Certified correlations of the spin-1 Heisenberg trimerized chain

Each cell n ∈ ℤ has spins aₙ, bₙ and cₙ of length 1 (ħ = 1), and

H = Σₙ [aₙ·bₙ + bₙ·cₙ + 0.5 cₙ·aₙ₊₁].

Bound the mean of O = (cₙ·aₙ₊₁)², averaged over n, in every ground state, and then other correlations.

Bounds are rounded outwards (lower ones down, upper ones up). Widths come from the printed bounds.

The spectrum of O runs from 1 to 4. A matrix-product state of bond dimension χ = 48 has energy at most U = −3.5371 per cell. A ground state of H is a trial state for H + tΣₙO, so if that operator's energy is at least L(t), then t⟨O⟩ ≥ L(t) − U.

For t = 0.25, that operator is the sum of the translates of

K = a₁·b₁ + b₁·c₁ + 0.5 c₁·a₂ + 0.25 (c₁·a₂)².

The lowest sectors of K begin at −3.094 for total spin 0, −3.096 for 1 and −2.445 for 2. So ⟨O⟩ ≥ (−3.096 + 3.5371)/0.25 ≥ 1.764.

For t = −0.5, take

K = 0.4 a₁·b₁ + 0.6 a₂·b₂ + b₁·c₁ + 0.5 c₁·a₂ − 0.5 (c₁·a₂)².

The lowest sectors of K begin at −4.598 for total spin 0, −4.906 for 1 and −4.202 for 2. So ⟨O⟩ ≤ (−4.906 + 3.5371)/(−0.5) ≤ 2.738.

Averaged over translations, any state's density matrix on the consecutive sites a₁, b₁, c₁, a₂, b₂, c₂, a₃ (written a₁…a₃) has equal marginals on its first and last four spins. Minimizing the energy over all such matrices, at round values of t picked with hindsight from the optimization below, gives:

t | L(t) | ⟨O⟩
−0.5 | −4.833 | ≤ 2.592
−0.2 | −4.0410 | ≤ 2.520
−0.1 | −3.8005 | ≤ 2.634
0.1 | −3.3556 | ≥ 1.815
0.2 | −3.1508 | ≥ 1.931
0.5 | −2.622 | ≥ 1.830

With t optimized for each side, and shown rounded, the interval closes as follows. Each row rests on separate certificates, which are not printed. Widths are fractions of the operator's spectral range.

best cluster tried of each length, by L(0) | L(0) | best t (lower, upper) | ⟨O⟩ | width | time
a₁…a₂ | −3.793 | 0.2483, −0.94 | 1.768 to 3.777 | 67% | 0.2 s
a₁…b₂ | −3.619 | 0.239, −0.4212 | 1.825 to 2.720 | 30% | 0.09 s
a₁…c₂ | −3.618 | 0.369, −0.4074 | 1.896 to 2.711 | 27% | 0.2 s
a₁…a₃ | −3.572 | 0.246, −0.241 | 1.937 to 2.515 | 19% | 0.9 s

Without any U, a₁…a₃ allows 1 to 4; with U = −2.49999 (χ = 1), 1 to 3.665; with U = −3.398 (χ = 2), 1.554 to 2.865; with U = −3.472 (χ = 4), 1.738 to 2.713.

The same method bounds other means. The last two columns, from the density matrix that gives L(0) and from the trial state, are uncertified.

operator | spectral range | proved on a₁…a₃ | width | at L(0) | trial state
aₙ·bₙ | 3 | −1.610 to −1.330 | 9.3% | −1.480 | −1.456
cₙ·aₙ₊₁ | 3 | −1.431 to −1.096 | 11% | −1.281 | −1.252
(aₙ·bₙ)² | 3 | 2.250 to 2.908 | 22% | 2.586 | 2.509
(cₙ·aₙ₊₁)² | 3 | 1.937 to 2.515 | 19% | 2.224 | 2.131
aₙ·cₙ | 3 | 0.750 to 0.990 | 8.0% | 0.907 | 0.864
bₙ·aₙ₊₁ | 3 | 0.565 to 0.891 | 11% | 0.751 | 0.694
aₙ·aₙ₊₁ | 3 | −1.026 to −0.498 | 18% | −0.786 | −0.660
bₙ·bₙ₊₁ | 3 | −0.836 to −0.293 | 18% | −0.577 | −0.466
aₙ·bₙ₊₁ | 3 | 0.325 to 0.802 | 16% | 0.613 | 0.430

These averages over n have consequences. The spins aₙ and bₙ are entangled for at least some n, as −1.33 < −1, the limit for separable states. The spins cₙ and aₙ₊₁ are entangled for at least some n, as −1.096 < −1.